The ground-state spin of Cr₄Cu₄ as a pair of butterflies linked at the wing tips

Sites 1, 2, 5, 6 are Cr³⁺ (s = 3/2); sites 3, 4, 7, 8 are Cu²⁺ (s = 1/2). H = Σ J Sᵢ·Sⱼ over 12 bonds (model values, cm⁻¹):
J = 60 on 3–7, 4–8
J = 20 on 1–2, 1–3, 1–4, 2–3, 2–4, 5–6, 5–7, 5–8, 6–7, 6–8
Without diagonalizing, which total spin from 0 to 8 has the least energy E(S)? M is the total Sᶻ.

Bounds are rounded outwards (lower ones down, upper ones up) unless marked “about”. Differences and the percentage come from the printed bounds.

Lieb–Mattis fails on the loop 1–2–3–1, with its 3 antiferromagnetic bonds. A best collinear state turns 2, 3, 4, 5 down and frustrates 2–3, 2–4, 6–7, 6–8, for an energy −240 + 2×60 = −120 and |M| = 0.

S(A) sums the spins on the sites A, and a ⊗ b → c gives the sizes of two spins and of their sum. In a coupled state Sᵢ acts as gᵢS(A) (projection theorem), with g = 1 at first. Joining A to B adds the energy K times the product S(A)·S(B), where K = Σ J gᵢgⱼ over the bonds between them:
  S₁ with S₂, 3/2 ⊗ 3/2 → 0: product (0 − 3.75 − 3.75)/2 = −3.75, K = 20, energy −75.
  S₅ with S₆, 3/2 ⊗ 3/2 → 0: product (0 − 3.75 − 3.75)/2 = −3.75, K = 20, energy −75.
  S₃ with S₇, 1/2 ⊗ 1/2 → 0: product (0 − 0.75 − 0.75)/2 = −0.75, K = 60, energy −45.
  S₄ with S₈, 1/2 ⊗ 1/2 → 0: product (0 − 0.75 − 0.75)/2 = −0.75, K = 60, energy −45.
So min E ≤ −2×75 − 2×45 = −240, with S = 0. DMRG finds nothing lower, which leaves E(0) ≤ −240. Any sector with a lower bound above that is out.

Split H − 50M into solvable pieces, whose minima add up to a lower bound. M′ is a piece's own M:
  40 S₃·S₇ − 25M′ is least at 1/2 ⊗ 1/2 → 0: 40×(−0.75) − 25×0 = −30; likewise S₄·S₈
  10 S₃·S(1,2,7) is least at 1/2 ⊗ 7/2 → 3: 10×(−2.25) = −22.5; likewise S₄·S(1,2,8), S₇·S(3,5,6) and S₈·S(4,5,6)
  5 S(1,2,3)² − 25M′ is least at spin 3/2: 5×3.75 − 25×(3/2) = −18.75; likewise S(1,2,4)², S(5,6,7)² and S(5,6,8)²
Bonds in several pieces get their full J: 2×10 = 20 on 1–2, 1–3; 40 + 2×10 = 60 on 3–7 (and bonds equivalent by symmetry). The pieces' fields total 2×25 = 50 on every site. Subtract the squares' s(s+1) terms, 165. The sum is −2×30 − 4×22.5 − 4×18.75 − 165 = −390, so at M = S, E(S) ≥ −390 + 50S. That reaches −240 at S = 3, and excludes S ≥ 4.

A moment bound minimizes ⟨H⟩ requiring only ⟨O†O⟩ ≥ 0 for spin polynomials O of a given degree (at degree 3, scalars and vectors on connected sites), and that S² acts as S(S+1) in the moments used. Optimality adds two facts about a sector's lowest state: ⟨[H, Sᵢ·Sⱼ×Sₖ]⟩ = 0, and ⟨[O, [H, O]]⟩ ≥ 0 for O = Σ c Sᵢ·Sⱼ. Certified bounds on E(S) (costs are for S = 0), with a dash where one wasn't run:
S | multiplets | degree 1 (7 moments, <0.1 s) ≥ | degree 2 (50, <0.1 s) ≥ | + optimality (50, <0.1 s) ≥ | + degree 3 (123, 0.1 s) ≥ | trial ≤
0 | 46 | −300.01 | −240.01 | −240.01 | −240.01 | −240.00
1 | 120 | −290.01 | −228.64 | −228.46 | −228.24 | −227.32
2 | 152 | −270.01 | −206.57 | – | – | –
3 | 140 | −240.01 | −173.95 | – | – | –
The spins not listed are already excluded.

Degree 1 removes none; degree 2 removes S = 1, 2 and 3. E(0) is enclosed to 0.01 cm⁻¹ (0.0042% of 240). So the ground state has S = 0, as the collinear state suggests. The lowest level of another spin lies between −228.24 + 240 = 11.76 and −227.32 + 240.01 = 12.69 cm⁻¹ higher. In H − hM, no higher spin crosses before h = 11.76 cm⁻¹, about 13 T at g = 2 (0.9337 cm⁻¹ per tesla).

Uncertified, symmetrized ⟨Sᵢ·Sⱼ⟩ at S = 0 in the last relaxation (trial state in brackets), for one bond of each symmetry class: −3.75 (−3.75) on 1–2, 0.00 (0.00) on 1–3, −0.75 (−0.75) on 3–7.